A dilute three-dimensional Bose gas with two repulsive steps

Spinless bosons fill space, with ħ = mass = 1 and a pair potential v(r) that is 16 up to r = 0.9, 1 up to r = 1 and 0 beyond. We bound the ground-state energy per particle, e, in the thermodynamic limit, at the densities n = 0.0001, n = 0.000002, n = 10⁻¹² and n = 10⁻¹⁷.

Bounds on e are rounded outwards (lower ones down, upper ones up), and the gaps between them come from the printed numbers. Each k² is rounded down.

Solve ∇²f = vf outwards, with sinh(κr)/r and cosh(κr)/r, κ = √v: κ = 4 gives f′/f = 2.895 at r = 0.9 and κ = 1 gives f′/f = 1.934 at r = 1. Matching 1 − a/r gives the scattering length a = 1.934/2.934 = 0.6592. Energies marked * are in units of the dilute limit, 2πna. The mean field would give e* ≤ 6.036.

Dyson's lemma. If −∇²f + vf = k²f has f > 0 and f′ ≥ 0 up to R, then integrating along rays in the other particles' Voronoi cells gives H ≥ k²X/2, where X counts the particles with a neighbour within R. The others form a packing, so their share is at most √2/(nR³) (Hales), and e ≥ k²(1 − share)/2.

From above, take such an f with f′(b) just above 0, scaled to 1 from b on. Its product over pairs has e = (n/2)∫g(v − ½∇²ln f) (Jackson–Feenberg). The bracket is nonnegative, and as f ≤ 1 the pair distribution obeys g ≤ f²/(1 − h)², with h = n∫(1 − f²). So e ≤ e₂/(1 − h)², where e₂ = (n/2)∫(f′² + vf²).

Quantity | n = 0.0001 | n = 0.000002 | n = 10⁻¹² | n = 10⁻¹⁷
na³ | 0.0000286 | 5.73×10⁻⁷ | 2.86×10⁻¹³ | 2.86×10⁻¹⁸
R | 30 | 120 | 15000 | 700000
k² | 0.0000762 | 0.00000115 | 5.85×10⁻¹³ | 5.76×10⁻¹⁸
packed share | 0.5238 | 0.409 | 0.419 | 0.412
e* ≥ | 0.0438 | 0.0410 | 0.0410 | 0.0408
b | 10 | 40 | 5000 | 200000
h | 0.01717 | 0.00535 | 0.0000415 | 6.63×10⁻⁷
e₂* | 1.08476 | 1.0201 | 1.0002 | 1.0000
e* ≤ | 1.1230 | 1.0312 | 1.0003 | 1.0001

Cells (Lieb–Yngvason). In Neumann cells of side ℓ, keep a share η of the kinetic energy, with gap Δ = ηπ²/(2ℓ²), and turn the rest into UX, with U = (1 − η)k²/2. In the constant state |0⟩ of p particles, let q be the chance that a pair is within R, and q₀ ≤ 1 its value without walls. Then ⟨X⟩ ≥ x = p(q/q₀)(1 − (1 − q₀)^(p−1)), and counting pairs gives ⟨X²⟩/⟨X⟩ ≤ w = min(p, p(p − 1)q[2 + (p − 2)(4q₀ + (p − 3)q)]/x). Since X ≥ X|0⟩⟨0|X/⟨X⟩, the cell's energy Eₚ is at least the smaller root of E² − (Δ + Uw)E + ΔUx, and E₁ = 0. If Eₚ ≥ μp − c up to a p at which Eₚ ≥ μp, superadditivity extends that to all p, and e ≥ μ − c/(nℓ³). The tables show a few p, and their x, w and Eₚ* use unrounded inputs.

n = 0.0001: ℓ = 28, R = 11, k² = 0.00166 and η = 0.37 give Δ* = 5.62, U* = 1.26 and q = 0.1561. Take μ* = 0.2921.
p | 2 | 4 | 6
x | 0.3122 | 1.438 | 2.835
w | 2.000 | 4.000 | 6.000
Eₚ* | 0.2817 | 1.062 | 1.760
Eₚ* − μ*p | −0.3025 | −0.1064 | 0.0074
The worst of all p ≤ 6 is p = 2, so e* ≥ 0.2921 − 0.3025/2.1952, which certifies 0.154.

n = 0.000002: ℓ = 110, R = 36, k² = 0.0000438 and η = 0.29 give Δ* = 14.3, U* = 1.88 and q = 0.09857. Take μ* = 0.4841.
p | 2 | 6 | 10
x | 0.1971 | 2.207 | 5.105
w | 2.000 | 6.000 | 10.00
Eₚ* | 0.2979 | 2.576 | 4.853
Eₚ* − μ*p | −0.6703 | −0.3286 | 0.012
The worst of all p ≤ 10 is p = 2, so e* ≥ 0.4841 − 0.6703/2.662, which certifies 0.232.

n = 10⁻¹²: ℓ = 27000, R = 2900, k² = 8.11×10⁻¹¹ and η = 0.11 give Δ* = 180, U* = 8.71 and q = 0.004586. Take μ* = 1.248.
p | 2 | 10 | 20 | 38 | 56
x | 0.009171 | 0.4043 | 1.664 | 5.880 | 12.31
w | 2.000 | 2.474 | 3.956 | 9.348 | 18.63
Eₚ* | 0.07288 | 3.196 | 12.94 | 42.02 | 71.20
Eₚ* − μ*p | −2.42312 | −9.284 | −12.02 | −5.404 | 1.312
The worst of all p ≤ 56 is p = 20, so e* ≥ 1.248 − 12.02/19.683, which certifies 0.637.

n = 10⁻¹⁷: ℓ = 1.9×10⁶, R = 96000, k² = 2.23×10⁻¹⁵ and η = 0.044 give Δ* = 1450, U* = 25.7 and q = 0.0005101. Take μ* = 1.644.
p | 2 | 34 | 68 | 177 | 286
x | 0.001020 | 0.5674 | 2.283 | 15.16 | 38.55
w | 2.000 | 2.598 | 4.409 | 18.77 | 47.05
Eₚ* | 0.02536 | 14.09 | 56.54 | 359.7 | 755.1
Eₚ* − μ*p | −3.26264 | −41.806 | −55.252 | 68.712 | 284.916
The worst of all p ≤ 286 is p = 68, so e* ≥ 1.644 − 55.252/68.59, which certifies 0.838.

Result | n = 0.0001 | n = 0.000002 | n = 10⁻¹² | n = 10⁻¹⁷
e* ≥, cells reoptimized for Temple's Ux(Δ − Uw)/(Δ − Ux) | 0.127 | 0.201 | 0.628 | 0.837
best gap/upper bound | 86% | 78% | 36% | 16%